Projector identities for a valence-bond solid on a graph of six sites and six bonds

H is a sum over bonds i–j of polynomials in x = Sᵢ·Sⱼ (ħ = 1). Enclose its lowest eigenvalue E₀ for
  (a) spins 1/2, 2, 5/2, 1, 1, 1, with 2x on 1–2; 2x² + 24x on 2–3; 2x² + 9x on 3–4, 3–5; x² + 5x on 4–6, 5–6
  (b) spins 1, 2, 2, 1, 1, 1, with x on 1–2; x³ + 14x² + 65x on 2–3; x² + 6x on 3–4, 3–5; x² + 3x on 4–6, 5–6
  (c) spins 1, 3/2, 3/2, 1, 1, 1, with 2x on 1–2; 64x³ + 464x² + 971x on 2–3; 2x² + 6x on 3–4, 3–5; x² + 3x on 4–6, 5–6

Bounds are rounded outwards (lower ones down, upper ones up). Percentages come from the rounded numbers as printed.

(a) On a bond of total spin S, x = [S(S+1) − sᵢ(sᵢ+1) − sⱼ(sⱼ+1)]/2, which gives each term's whole spectrum:
bonds | S | x | term
1–2 | 3/2, 5/2 | −3/2, 1 | −3, 2
2–3 | 1/2, 3/2, 5/2, 7/2, 9/2 | −7, −11/2, −3, 1/2, 5 | −70, −143/2, −54, 25/2, 170
3–4, 3–5 | 3/2, 5/2, 7/2 | −7/2, −1, 5/2 | −7, −7, 35
4–6, 5–6 | 0, 1, 2 | −2, −1, 1 | −6, −4, 6
The least values give E₀ ≥ −3 − 143/2 + 2·(−7) + 2·(−6) = −201/2 = −100.5.

Following Affleck, Kennedy, Lieb and Tasaki, split each spin s into 2s spins ½, put m singlets on each bond, and symmetrize each site. A bond then has S ≤ sᵢ + sⱼ − m. Expanding this state in coherent states shows that its ⟨x⟩ is (sᵢ + 1)(sⱼ + 1) times the mean of Ωᵢ·Ωⱼ for unit vectors with the weight Π(1 − Ωᵢ·Ωⱼ)ᵐ. On a bond in no loop, that mean is −m/(m + 2). On a loop of L single bonds it is (u + uᴸ⁻¹)/(1 + 3uᴸ), with u = −1/3. In the valence-bond state,
  1–2: m = 1 and S ≤ 3/2, so x = −3/2 and the term is −3
  2–3: m = 3 and S ≤ 3/2, so (x + 7)(2x + 11) = 2x² + 25x + 77 vanishes and the term is −77 − x, with ⟨x⟩ = 3·(7/2)·(−3/5) = −63/10
  3–4, 3–5: m = 1 and S ≤ 5/2, so (2x + 7)(x + 1) = 2x² + 9x + 7 vanishes and the term is −7
  4–6, 5–6: m = 1 and S ≤ 1, so (x + 2)(x + 1) = x² + 3x + 2 vanishes and the term is −2 + 2x, with ⟨x⟩ = 2·2·(−5/14) = −10/7
This gives ⟨H⟩ = −3 − 707/10 + 2·(−7) + 2·(−34/7) = −6819/70 ≤ −97.4142.

Hence −100.5 ≤ E₀ ≤ −97.4142, a gap of 13% of the combined range of the leftover multiples of x (24). Numerically (uncertified) E₀ ≈ −97.4795, so the lower bound has 98% of the slack.

(b) The spectra are
bonds | S | x | term
1–2 | 1, 2, 3 | −3, −1, 2 | −3, −1, 2
2–3 | 0, 1, 2, 3, 4 | −6, −5, −3, 0, 4 | −102, −100, −96, 0, 548
3–4, 3–5 | 1, 2, 3 | −3, −1, 2 | −9, −5, 16
4–6, 5–6 | 0, 1, 2 | −2, −1, 1 | −2, −2, 4
The least values give E₀ ≥ −3 − 102 + 2·(−9) + 2·(−2) = −127.

In the valence-bond state,
  1–2: m = 2 and S ≤ 1, so x = −3 and the term is −3
  2–3: m = 2 and S ≤ 2, so (x + 6)(x + 5)(x + 3) = x³ + 14x² + 63x + 90 vanishes and the term is −90 + 2x, with ⟨x⟩ = 3·3·(−1/2) = −9/2
  3–4, 3–5: m = 1 and S ≤ 2, so (x + 3)(x + 1) = x² + 4x + 3 vanishes and the term is −3 + 2x, with ⟨x⟩ = 2·3·(−5/14) = −15/7
  4–6, 5–6: m = 1 and S ≤ 1, so (x + 2)(x + 1) = x² + 3x + 2 vanishes and the term is −2
This gives ⟨H⟩ = −3 − 99 + 2·(−51/7) + 2·(−2) = −844/7 ≤ −120.5714.

Hence −127 ≤ E₀ ≤ −120.5714, a gap of 16% of the combined range of the leftover multiples of x (40). Numerically E₀ ≈ −121.7417, so the lower bound has 82% of the slack.

(c) The spectra are
bonds | S | x | term
1–2 | 1/2, 3/2, 5/2 | −5/2, −1, 3/2 | −5, −2, 3
2–3 | 0, 1, 2, 3 | −15/4, −11/4, −3/4, 9/4 | −1965/4, −1969/4, −1977/4, 21051/4
3–4, 3–5 | 1/2, 3/2, 5/2 | −5/2, −1, 3/2 | −5/2, −4, 27/2
4–6, 5–6 | 0, 1, 2 | −2, −1, 1 | −2, −2, 4
The least values give E₀ ≥ −5 − 1977/4 + 2·(−4) + 2·(−2) = −2045/4 = −511.25.

In the valence-bond state,
  1–2: m = 2 and S ≤ 1/2, so x = −5/2 and the term is −5
  2–3: m = 1 and S ≤ 2, so (4x + 15)(4x + 11)(4x + 3) = 64x³ + 464x² + 972x + 495 vanishes and the term is −495 − x, with ⟨x⟩ = (5/2)·(5/2)·(−1/3) = −25/12
  3–4, 3–5: m = 1 and S ≤ 3/2, so (2x + 5)(x + 1) = 2x² + 7x + 5 vanishes and the term is −5 − x, with ⟨x⟩ = 2·(5/2)·(−5/14) = −25/14
  4–6, 5–6: m = 1 and S ≤ 1, so (x + 2)(x + 1) = x² + 3x + 2 vanishes and the term is −2
This gives ⟨H⟩ = −5 − 5915/12 + 2·(−45/14) + 2·(−2) ≤ −508.3452.

Hence −511.25 ≤ E₀ ≤ −508.3452, a gap of 21% of the combined range of the leftover multiples of x (14). Numerically E₀ ≈ −508.6176, so the lower bound has 91% of the slack.